Overlapping pair projectors on a graph of eight sites and eight bonds

Each site has d states, and Pᵢⱼ projects two sites on the pair state (i,j) = Σₖ|kk⟩/√d. Enclose the lowest eigenvalue E₀ of
  (a) H = −2P₁₂ − 2P₁₃ − 4P₂₄ − 4P₃₅ − P₄₆ − P₅₆ − 2P₆₇ − 4P₇₈, with d = 4
  (b) H = −2P₁₂ − 2P₁₃ − 2P₂₄ − 2P₃₅ − 2P₄₆ − 3P₅₆ − 2P₆₇ − 2P₇₈, with d = 5
  (c) H = −3P₁₂ − 3P₁₃ − 3P₂₄ − 3P₃₅ − 3P₄₆ − 3P₅₆ − 4P₆₇ − 3P₇₈, with d = 3

Bounds, including intermediate ones, are rounded outwards (lower ones down, upper ones up). Percentages come from the rounded numbers as printed.

(a) Giving each term its own lowest eigenvalue, E₀ ≥ −20. Two projectors that share a site obey PP′P = P/d², so their ranges overlap by 1/d. Divide each bond's coupling into weights w for its two ends. Around one site, Σ wP is then at most the top eigenvalue of the Gram matrix with diagonal w and other entries √(ww′)/d. That matrix is diagonal plus rank one, so a number λ, no less than any w, is at least that eigenvalue if Σ w/(dλ − (d − 1)w) ≤ 1. Split −H into the left sides of
  2P₁₂ + (5/2)P₂₄ ≤ 2.87, as 2/5.48 + 2.5/3.98 ≤ 0.9932
  2P₁₃ + (5/2)P₃₅ ≤ 2.87, as 2/5.48 + 2.5/3.98 ≤ 0.9932
  (3/2)P₂₄ + P₄₆ ≤ 1.65, as 1.5/2.1 + 1/3.6 ≤ 0.9921
  (3/2)P₃₅ + P₅₆ ≤ 1.65, as 1.5/2.1 + 1/3.6 ≤ 0.9921
  2P₆₇ + 4P₇₈ ≤ 4.23, as 2/10.92 + 4/4.92 ≤ 0.9962
So E₀ ≥ −13.27.

For an upper bound, take 2a + b + c with a = (1,6)(2,4)(3,5)(7,8), b = (1,2)(3,5)(4,6)(7,8), c = (1,3)(2,4)(5,6)(7,8). Two such products, drawn together, form loops, and overlap by d^(loops − pairs). Pᵢⱼ multiplies that by 1 if i and j are an odd number of steps apart on a loop, by 1/d if an even number, and by 1/d² if on different loops. So
  ⟨a|H|a⟩ = −(12 + 8/16) = −25/2
  ⟨a|b⟩ = 1/4, ⟨a|H|b⟩ = −(1/4)(15 + 5/16) = −245/64
  ⟨a|c⟩ = 1/4, ⟨a|H|c⟩ = −(1/4)(15 + 5/16) = −245/64
  ⟨b|H|b⟩ = −(11 + 9/16) = −185/16
  ⟨b|c⟩ = 1/16, ⟨b|H|c⟩ = −(1/16)(18 + 2/16) = −145/128
  ⟨c|H|c⟩ = −(11 + 9/16) = −185/16
and ⟨H⟩ = [4·(−25/2) + 4·(−245/64) + 4·(−245/64) − 185/16 + 2·(−145/128) − 185/16]/[4 + 4·(1/4) + 4·(1/4) + 1 + 2·(1/16) + 1] = −1357/104 ≤ −13.0480.

Hence −13.27 ≤ E₀ ≤ −13.0480, a gap of 1.9% of the trial energy's depth below the spectrum's mean (at −5/4).

(b) Term by term, E₀ ≥ −17. Split −H into the left sides of
  (1/2)P₁₂ + (1/2)P₁₃ ≤ 0.6, as 0.5/1 + 0.5/1 = 1
  (3/2)P₁₂ + 2P₂₄ ≤ 2.18, as 1.5/4.9 + 2/2.9 ≤ 0.9958
  (3/2)P₁₃ + (3/2)P₃₅ ≤ 1.8, as 1.5/3 + 1.5/3 = 1
  (1/2)P₃₅ + (1/2)P₅₆ ≤ 0.6, as 0.5/1 + 0.5/1 = 1
  2P₄₆ + (5/2)P₅₆ + P₆₇ ≤ 2.86, as 2/6.3 + 2.5/4.3 + 1/10.3 ≤ 0.9960
  P₆₇ + 2P₇₈ ≤ 2.08, as 1/6.4 + 2/2.4 ≤ 0.9896
So E₀ ≥ −10.12.

For an upper bound, take 4a + b with a = (1,3)(2,4)(5,6)(7,8), b = (1,2)(3,4)(5,6)(7,8). So
  ⟨a|H|a⟩ = −(9 + 8/25) = −233/25
  ⟨a|b⟩ = 1/5, ⟨a|H|b⟩ = −(1/5)(11 + 6/25) = −281/125
  ⟨b|H|b⟩ = −(7 + 10/25) = −37/5
and ⟨H⟩ = [16·(−233/25) + 8·(−281/125) − 37/5]/[16 + 8·(1/5) + 1] = −7271/775 ≤ −9.3819.

Hence −10.12 ≤ E₀ ≤ −9.3819, a gap of 8.5% of the trial energy's depth below the spectrum's mean (at −17/25).

(c) Term by term, E₀ ≥ −25. Split −H into the left sides of
  3P₁₂ + 3P₂₄ ≤ 4, as 3/6 + 3/6 = 1
  3P₁₃ + 3P₃₅ ≤ 4, as 3/6 + 3/6 = 1
  3P₄₆ + 3P₅₆ + 2P₆₇ ≤ 4.53, as 3/7.59 + 3/7.59 + 2/9.59 ≤ 0.9991
  2P₆₇ + 3P₇₈ ≤ 3.46, as 2/6.38 + 3/4.38 ≤ 0.9985
So E₀ ≥ −15.99.

For an upper bound, take 2a + 2b + c with a = (1,2)(3,5)(4,6)(7,8), b = (1,3)(2,4)(5,6)(7,8), c = (1,2)(3,5)(4,8)(6,7). So
  ⟨a|H|a⟩ = −(12 + 13/9) = −121/9
  ⟨a|b⟩ = 1/9, ⟨a|H|b⟩ = −(1/9)(21 + 4/9) = −193/81
  ⟨a|c⟩ = 1/3, ⟨a|H|c⟩ = −(1/3)(16 + 9/9) = −17/3
  ⟨b|H|b⟩ = −(12 + 13/9) = −121/9
  ⟨b|c⟩ = 1/27, ⟨b|H|c⟩ = −(1/27)(25) = −25/27
  ⟨c|H|c⟩ = −(10 + 15/9) = −35/3
and ⟨H⟩ = [4·(−121/9) + 8·(−193/81) + 4·(−17/3) + 4·(−121/9) + 4·(−25/27) − 35/3]/[4 + 8·(1/9) + 4·(1/3) + 4 + 4·(1/27) + 1] ≤ −14.4809.

Hence −15.99 ≤ E₀ ≤ −14.4809, a gap of 13% of the trial energy's depth below the spectrum's mean (at −25/9). Numerically (uncertified) E₀ ≈ −15.1676, so the lower bound has 54% of the slack.